The number of promoted electrons in phospholide from density matrices under an energy cap

Phospholide, C₄H₄P⁻, is the planar ring P–CH–CH–CH–CH, numbered 1 to 5 in that order. The ring atoms lie on a circle in the yz plane, with z pointing from its centre to P1 and numbers increasing from +z towards +y, and outside bonds are radial. Its bonds, and their symmetric copies, are P1–C2 = 1.77, C2–C3 = 1.41, C3–C4 = 1.41 and C–H = 1.09 Å. Ĥ is the Coulomb Hamiltonian of 6 π electrons (38 more are frozen) in 5 orbitals: π₁² π₂² π₃² of Hartree–Fock (RHF) in cc-pVDZ, and the 2 virtual π combinations closest to the STO-3G space. Its rounded integrals define a finite-basis problem, not the continuum one. Energies are in mEh, with totals counted from E(RHF) = −494.510 Eh. The Fock levels are π₁ −271 (26% each on C3 and C4), π₂ −97 (37% each on C2 and C5), π₃ −58 (55% on P1), π₄ 465 (32% on P1) and π₅ 565 (37% each on C3 and C4). Percentages are uncertified weights of orbitals on atoms and, below, of vectors in excitations i → a of the RHF determinant (only the largest are listed).

ψ is the lowest of 28 ¹A₁ states (in C₂v), and A is the number of promoted electrons, the total occupation of the orbitals that RHF leaves empty. Operators are projected on these states. Enclose ⟨A⟩ in ψ by semidefinite programs over the 106 elements of the one- and two-electron density matrices, given the electron number N, the spin S and an upper bound U on the energy. Bounds are rounded outwards. Widths are taken from the printed bounds; other table entries, intermediate steps and diagnostics use unrounded values.

The one-electron matrix of A has the rounded eigenvalues 0 (×3), 1 (×2). Filling the unrounded ones from either end with 3 pairs gives A₋ = 0 ≤ A ≤ A₊ = 4. Every state has ⟨O†O⟩ ≥ 0 for O ~ aa (D), a†a† (Q) and a†a (G), and ⟨O†O + OO†⟩ ≥ 0 for aaa (T1) and a†aa (T2). For O ~ a†a that keep its spin and spatial symmetry, the eigenstate ψ also obeys 4 Brillouin equations ⟨[Ĥ, O]⟩ = 0 (B) and, being the lowest, stability, ⟨[O†, [Ĥ, O]]⟩ ≥ 0 (St). So ⟨A⟩ lies between the extremes of A over all density matrices that pass these tests and have ⟨Ĥ⟩ ≤ U; no gap is needed. With U = −40.12, from full CI, verified dual solutions give these intervals, whose widths are in units of 0.0990, the distance from RHF's 0 to the uncertified true 0.0990:
conditions | largest block | seconds | energy ≥ | ⟨A⟩ | width
D and occupations ≤ 2 | 9 | 0.21 | −914 | [A₋, 3.57] | 36
DQ | 9 | 0.26 | −84 | [0.01, 0.70] | 7.0
DQG | 13 | 0.37 | −42.9 | [0.06, 0.18] | 1.2
DQG + B | 13 | 0.37 | −42.9 | [0.06, 0.18] | 1.2
DQG + T1 + T2 | 63 | 2.2 | −40.148 | [0.094, 0.105] | 0.11
DQG + T1 + T2 + B | 63 | 2.3 | −40.148 | [0.094, 0.105] | 0.11

B removes under 3% of the DQG width. It cannot raise the energy bound, since the relaxed set is closed under orbital rotations. T1 and T2 take the distance from that bound to U from 2.78 to 0.028, for which a square-root law predicts a width of 0.12×√(0.028/2.78) ≈ 0.012; it is 0.011. Keeping occupations between 0 and 2, DQG + B gives [0.05, 0.22] without D, [0.03, 0.33] without Q and [0.01, 0.70] without G.

On states of this N and S, with the squares O†O sorted by O's spin, the DQG certificates read, with rounded multipliers, A − 0.06 ⪰ 0.00786(U − Ĥ) + squares, whose mean in ψ includes 30% from singlet G, 27% from triplet G and 18% from singlet Q; and 0.18 − A ⪰ 0.0131(U − Ĥ) + squares, whose mean in ψ includes 36% from singlet G, 22% from singlet Q and 19% from triplet G. DQG's extreme one-electron density matrices (uncertified) differ most in:
element | of A | at the minimum | in ψ | at the maximum
π₄ | 1 | 0.035 | 0.055 | 0.103
π₂ | 0 | 1.972 | 1.954 | 1.919
π₅ | 1 | 0.029 | 0.044 | 0.076
π₃ | 0 | 1.981 | 1.972 | 1.945
The minimum has |⟨[Ĥ, O]⟩| = 0.15 for the rotation of π₂ into π₅, and a violated doublet T2 condition, led by a†(π₄) a(π₅) a(π₃). The maximum has |⟨[Ĥ, O]⟩| = 1.2 for the rotation of π₂ into π₅, and a violated doublet T2 condition, led by a†(π₄) a(π₅) a(π₃).

Looser caps give these intervals, beside the extremes over genuine states under the same cap:
cap U | all ¹A₁ states (uncertified) | DQG | DQG + B | DQG + B + St
none | – | [A₋, A₊] | [A₋, A₊] | [A₋, 2.78]
0 (RHF) | [0.00, 0.39] | [A₋, 0.46] | [A₋, 0.46] | [A₋, 0.46]
−39.3 (CISD) | [0.073, 0.129] | [0.05, 0.19] | [0.05, 0.19] | [0.05, 0.19]
−40.12 (full CI) | [0.0957, 0.1023] | [0.06, 0.18] | [0.06, 0.18] | [0.06, 0.18]

With no cap, B and St leave 70% of DQG's interval, and B alone 100%. Every other configuration has A ≥ 1, so the RHF determinant has a weight of at least 0.895 in ψ.